A conformal image of the disc, of degree 9 and with twofold symmetry

The region is the image of |z| < 1 under f = z + z³/3 + z⁵/5 + 2z⁷/21 + 2z⁹/27. Bound the lowest eigenvalue λ of the continuum −∇² with a hard wall.

Bounds are rounded outwards (lower ones down, upper ones up). Gaps and percentages come from the printed bounds.

Here f′ = 1 + z² + z⁴ + 2z⁶/3 + 2z⁸/3. As (1 − z²)f′ = 1 − z⁶/3 − 2z¹⁰/3 has a positive real part, f is close-to-convex and so one-to-one (Kaplan). Pulled back to the disc, with z = r exp(iθ), the problem is −∇²ψ = λ|f′|²ψ. The area is π(1 + 1/3 + 1/5 + 4/63 + 4/81) ≤ 1.64621π, so with j = 2.4048255…, Faber–Krahn gives λ ≥ j²/1.64621 ≥ 3.513. The trial state 1 − r² gives λ ≤ 1/(1/6 + 1/60 + 1/210 + 1/1134 + 2/4455) ≤ 5.280. The torsion function solves −∇²w₁ = |f′|² term by term:

source | term of w₁ | ∫source×w₁/π
1 | (1 − r²)/4 | 0.157385
r⁴ | (1 − r⁶)/36 | 0.028418
r⁸ | (1 − r¹⁰)/100 | 0.011858
4r¹²/9 | (1 − r¹⁴)/441 | 0.002899
4r¹⁶/9 | (1 − r¹⁸)/729 | 0.001837
2r² × cos 2θ | (r² − r⁴)/6 × cos 2θ | 0.022252
2r⁶ × cos 2θ | (r² − r⁸)/30 × cos 2θ | 0.009419
4r¹⁰/3 × cos 2θ | (r² − r¹²)/105 × cos 2θ | 0.003482
8r¹⁴/9 × cos 2θ | 2(r² − r¹⁶)/567 × cos 2θ | 0.001479
2r⁴ × cos 4θ | (r⁴ − r⁶)/10 × cos 4θ | 0.005265
4r⁸/3 × cos 4θ | (r⁴ − r¹⁰)/63 × cos 4θ | 0.001938
4r¹²/3 × cos 4θ | (r⁴ − r¹⁴)/135 × cos 4θ | 0.001231
4r⁶/3 × cos 6θ | (r⁶ − r⁸)/21 × cos 6θ | 0.000920
4r¹⁰/3 × cos 6θ | (r⁶ − r¹²)/81 × cos 6θ | 0.000581
4r⁸/3 × cos 8θ | (r⁸ − r¹⁰)/27 × cos 8θ | 1/3645

The last column adds up to m₁ ≤ 0.24924. The disc with the same torsional rigidity πm₁ has a lower level (Kohler-Jobin), so λ ≥ j²/√(8m₁) ≥ 4.0955. Iterate −∇²wₙ₊₁ = |f′|²wₙ exactly, with mₙ = ∫|f′|²wₙ/π and m₀ = area/π. Then wₙ has the energy m₂ₙ₋₁/m₂ₙ, an upper bound, and the variance m₂ₙ₋₂/m₂ₙ − (m₂ₙ₋₁/m₂ₙ)². From below, Payne–Rayner's (∫ψ)² ≥ (4π/λ)∫ψ² gives λ²ⁿ⁺¹ ≥ 4/m₂ₙ, and Temple can use λ₂ ≥ 7.02, twice Faber–Krahn's bound (Krahn–Szegő).

n | m₂ₙ₋₁ | m₂ₙ | variance | Payne–Rayner | Temple | upper | Temple's gap/upper | time so far
1 | 0.249237 | 0.0498747 | 8.034 | 4.3124 | 1.025 | 4.9973 | 79% | 3 ms
2 | 0.0103233 | 0.00215378 | 0.183 | 4.5057 | 4.710 | 4.79311 | 1.7% | 30 ms
3 | 0.000450480 | 9.43072×10⁻⁵ | 0.021 | 4.5821 | 4.7674 | 4.7768 | 0.20% | 90 ms

The best mixtures of the first two, three and four iterates put λ in [4.731, 4.782], [4.7724, 4.7741] and [4.773977, 4.773984]. Against the last upper bound, Faber–Krahn is 26% too low, and Kohler-Jobin 14%.